A conformal image of the disc, of degree 7

The region is the image of |z| < 1 under f = z + z²/2 + z³/3 + z⁴/4 + 3z⁵/20 + z⁶/8 + 3z⁷/28. Bound the lowest eigenvalue λ of the continuum −∇² with a hard wall.

Bounds are rounded outwards (lower ones down, upper ones up). Gaps and percentages come from the printed bounds.

Here f′ = 1 + z + z² + z³ + 3z⁴/4 + 3z⁵/4 + 3z⁶/4. As (1 − z)f′ = 1 − z⁴/4 − 3z⁷/4 has a positive real part, f is close-to-convex and so one-to-one (Kaplan). Pulled back to the disc, with z = r exp(iθ), the problem is −∇²ψ = λ|f′|²ψ. The area is π(1 + 1/2 + 1/3 + 1/4 + 9/80 + 3/32 + 9/112) ≤ 2.36995π, so with j = 2.4048255…, Faber–Krahn gives λ ≥ j²/2.36995 ≥ 2.440. The trial state 1 − r² gives λ ≤ 1/(1/6 + 1/24 + 1/60 + 1/120 + 3/1120 + 3/1792 + 1/896) ≤ 4.188. The torsion function solves −∇²w₁ = |f′|² term by term:

source | term of w₁ | ∫source×w₁/π
1 | (1 − r²)/4 | 539/2560
r² | (1 − r⁴)/16 | 0.0754232
r⁴ | (1 − r⁶)/36 | 0.0394821
r⁶ | (1 − r⁸)/64 | 0.0244614
9r⁸/16 | 9(1 − r¹⁰)/1600 | 0.0093940
9r¹⁰/16 | (1 − r¹²)/256 | 0.0068347
9r¹²/16 | 9(1 − r¹⁴)/3136 | 0.0052020
2r × cos θ | (r − r³)/4 × cos θ | 223/2560
2r³ × cos θ | (r − r⁵)/12 × cos θ | 0.0459015
2r⁵ × cos θ | (r − r⁷)/24 × cos θ | 0.0285590
3r⁷/2 × cos θ | 3(r − r⁹)/160 × cos θ | 0.0146662
9r⁹/8 × cos θ | 3(r − r¹¹)/320 × cos θ | 0.0080199
9r¹¹/8 × cos θ | 3(r − r¹³)/448 × cos θ | 0.0061139
2r² × cos 2θ | (r² − r⁴)/6 × cos 2θ | 0.0310392
2r⁴ × cos 2θ | (r² − r⁶)/16 × cos 2θ | 0.0192894
3r⁶/2 × cos 2θ | (r² − r⁸)/40 × cos 2θ | 19/1920
3r⁸/2 × cos 2θ | (r² − r¹⁰)/64 × cos 2θ | 0.0072088
9r¹⁰/8 × cos 2θ | 9(r² − r¹²)/1120 × cos 2θ | 0.0041185
2r³ × cos 3θ | (r³ − r⁵)/8 × cos 3θ | 17/1280
3r⁵/2 × cos 3θ | 3(r³ − r⁷)/80 × cos 3θ | 0.0067969
3r⁷/2 × cos 3θ | (r³ − r⁹)/48 × cos 3θ | 0.0049417
3r⁹/2 × cos 3θ | 3(r³ − r¹¹)/224 × cos 3θ | 0.0037584
3r⁴/2 × cos 4θ | 3(r⁴ − r⁶)/40 × cos 4θ | 27/6400
3r⁶/2 × cos 4θ | (r⁴ − r⁸)/32 × cos 4θ | 0.0030599
3r⁸/2 × cos 4θ | (r⁴ − r¹⁰)/56 × cos 4θ | 0.0023225
3r⁵/2 × cos 5θ | (r⁵ − r⁷)/16 × cos 5θ | 1/512
3r⁷/2 × cos 5θ | 3(r⁵ − r⁹)/112 × cos 5θ | 0.0014748
3r⁶/2 × cos 6θ | 3(r⁶ − r⁸)/56 × cos 6θ | 0.0007175

The last column adds up to m₁ ≤ 0.67580. The disc with the same torsional rigidity πm₁ has a lower level (Kohler-Jobin), so λ ≥ j²/√(8m₁) ≥ 2.4872. Iterate −∇²wₙ₊₁ = |f′|²wₙ exactly, with mₙ = ∫|f′|²wₙ/π and m₀ = area/π. Then wₙ has the energy m₂ₙ₋₁/m₂ₙ, an upper bound, and the variance m₂ₙ₋₂/m₂ₙ − (m₂ₙ₋₁/m₂ₙ)². From below, Payne–Rayner's (∫ψ)² ≥ (4π/λ)∫ψ² gives λ²ⁿ⁺¹ ≥ 4/m₂ₙ, and Temple can use λ₂ ≥ 4.88, twice Faber–Krahn's bound (Krahn–Szegő).

n | m₂ₙ₋₁ | m₂ₙ | variance | Payne–Rayner | Temple | upper | Temple's gap/upper | time so far
1 | 0.67579070 | 0.25974915 | 2.3551 | 2.4879 | 1.567 | 2.60171 | 40% | 5 ms
2 | 0.10310418 | 0.041141760 | 0.033 | 2.4977 | 2.492 | 2.5061 | 0.56% | 30 ms
3 | 0.016432619 | 0.0065646274 | 0.00115 | 2.4993 | 2.50272 | 2.50321 | 0.020% | 0.1 s

The best mixtures of the first two, three and four iterates put λ in [2.4968, 2.5036], [2.503079, 2.503098] and [2.503096, 2.503097]. Against the last upper bound, Faber–Krahn is 2.5% too low, and Kohler-Jobin 0.64%.